A ground-state bootstrap for a spin-½ chain with XXZ, ZXX and Z terms

Each site n ∈ ℤ has a spin ½, with Pauli matrices Xₙ, Yₙ, Zₙ, and

H = Σₙ [−XₙXₙ₊₁Zₙ₊₂ − ZₙXₙ₊₁Xₙ₊₂ − 0.5 Zₙ].

Without a trial state, bound ⟨Zₙ⟩ and the energy per site, e, in every translation-invariant ground state.

Bounds are rounded outwards (lower ones down, upper ones up). Widths and percentages come from the printed bounds.

A ground state is stationary and no local operator A can lower its energy, so ⟨[H, A]⟩ = 0 and ⟨A†[H, A]⟩ ≥ 0. Here

[H, Xₙ] = 2i(−0.5Yₙ − Xₙ₋₂Xₙ₋₁Yₙ − YₙXₙ₊₁Xₙ₊₂),
[H, Yₙ] = 2i(0.5Xₙ + Xₙ₋₂Xₙ₋₁Xₙ − Zₙ₋₂Xₙ₋₁Zₙ − Xₙ₋₁ZₙZₙ₊₁ − Zₙ₋₁ZₙXₙ₊₁ + XₙXₙ₊₁Xₙ₊₂ − ZₙXₙ₊₁Zₙ₊₂),
[H, Zₙ] = 2i(Zₙ₋₂Xₙ₋₁Yₙ + Xₙ₋₁YₙZₙ₊₁ + Zₙ₋₁YₙXₙ₊₁ + YₙXₙ₊₁Zₙ₊₂).

A semidefinite program over locally translation-invariant density matrices on four spins gives only ⟨Zₙ⟩ ≥ −1. Each line adds one equation, or the real part of one inequality, rescaled and with its strings translated to the origin. It was picked for its gain and brevity, from up to 12 violated ones tried at that step. Its value at the previous optimum and the program's new bound follow. Any last steps that gained almost nothing are left out.
- A = Y₂ − 2iX₁Z₂ + iZ₁X₂: ⟨6Z₁ + 8X₁X₂Z₃ − Y₁Y₂Z₃ + 5Z₁X₂X₃ − Z₁Y₂Y₃ + 4Z₁Z₂Z₃ + 2X₁X₃Z₄ + Z₁X₃X₄⟩ ≥ 0 (was −10.00), and now ⟨Zₙ⟩ ≥ −0.755.
- A = X₁Y₂: ⟨X₁X₂ − Y₁Y₂ − 2Z₁Z₂ + 2X₁X₃ − 2Z₁Z₃ + 2X₁X₂X₃X₄ − 2X₁X₂Y₃Y₄ − 2X₁Z₂X₃Z₄⟩ = 0 (was −3.02), and now ⟨Zₙ⟩ ≥ −0.619.

Starting afresh from ⟨Zₙ⟩ ≤ 1:
- A = X₁Y₂: ⟨X₁X₂ − Y₁Y₂ − 2Z₁Z₂ + 2X₁X₃ − 2Z₁Z₃ + 2X₁X₂X₃X₄ − 2X₁X₂Y₃Y₄ − 2X₁Z₂X₃Z₄⟩ = 0 (was −4.00), and now ⟨Zₙ⟩ ≤ 0.784.

Starting afresh from e ≤ 1.501:
- A = X₁X₂ + iX₁Y₂ − Y₁Y₂: ⟨5Z₁ − 6X₁X₂ − 2Z₁Z₂ + 8X₁X₂Z₃ + 6Z₁X₂X₃ + 2X₁X₂Z₄ + 2Z₁X₃X₄ − 2X₁X₂Z₃Z₄ − 2Z₁X₂X₃Z₄ − 2Z₁Z₂X₃X₄⟩ ≥ 2 (was −17.44), and now e ≤ 0.642.
- A = Y₂ + Z₁Y₂: ⟨Z₁ + 2X₁X₂ + Z₁Z₂ + 4X₁X₂Z₃ + 6Z₁X₂X₃ + 2Z₁X₂X₃Z₄ + 2Z₁Z₂X₃X₄⟩ ≥ 0 (was −5.89), and now e ≤ 0.189.
- A = 2X₁X₂ − iX₁Y₂ + 2Y₁Y₂: ⟨Z₁ + 4X₁X₂ + 20X₁X₂Z₃ + 18Z₁X₂X₃ − 8X₁X₂Z₄ − 8Z₁X₃X₄ + 4X₁X₂Z₃Z₄ − 4Z₁X₂X₃Z₄ − 4Z₁Z₂X₃X₄⟩ ≥ 0 (was −15.99), and now e ≤ 0.044.

The state may be averaged over complex conjugation and over the Pauli strings that commute with H, which settles many equations. With the remaining ones that fit the window (for single strings A within it), and the inequalities of all A on k adjacent spins, the bounds are as follows. Widths are those of e, relative to the estimate |e| ≈ 1.24872 from the trial state below.

spins | k | equations | ⟨Zₙ⟩ | e | width / |e| | time
3 | 1 | 0 | −0.951 to 1 | −2.036 to 0.001 | 163% | 0.05 s
4 | 2 | 2 | −0.610 to 0.770 | −1.501 to −0.126 | 110% | 0.07 s
5 | 3 | 10 | −0.502 to 0.688 | −1.286 to −0.474 | 65% | 0.4 s
6 | 3 | 46 | −0.438 to 0.653 | −1.284 to −0.491 | 64% | 5 s

A matrix-product state of bond dimension 32 has ⟨Zₙ⟩ = 0.6216 and proves e ≤ −1.24872. On six spins:

conditions | ⟨Zₙ⟩
equations only | −0.653 to 0.653
equations, k = 1 | −0.544 to 0.653
equations, k = 2 | −0.504 to 0.653
equations, k = 3 | −0.438 to 0.653
e ≤ −1.24872 only | 0.250 to 0.698
equations, k = 3, e ≤ −1.24872 | 0.336 to 0.631

The interval from commutators, of width 1.091, is 2.4 times wider than the one from the trial energy, of width 0.448. On six spins positivity alone gives e ≥ −1.284, and commutators add nothing to these digits. Without a trial state, the best bounds are −0.438 ≤ ⟨Zₙ⟩ ≤ 0.653 and −1.284 ≤ e ≤ −0.491. They come from the first table's row for six spins. The programs' certificates are not printed.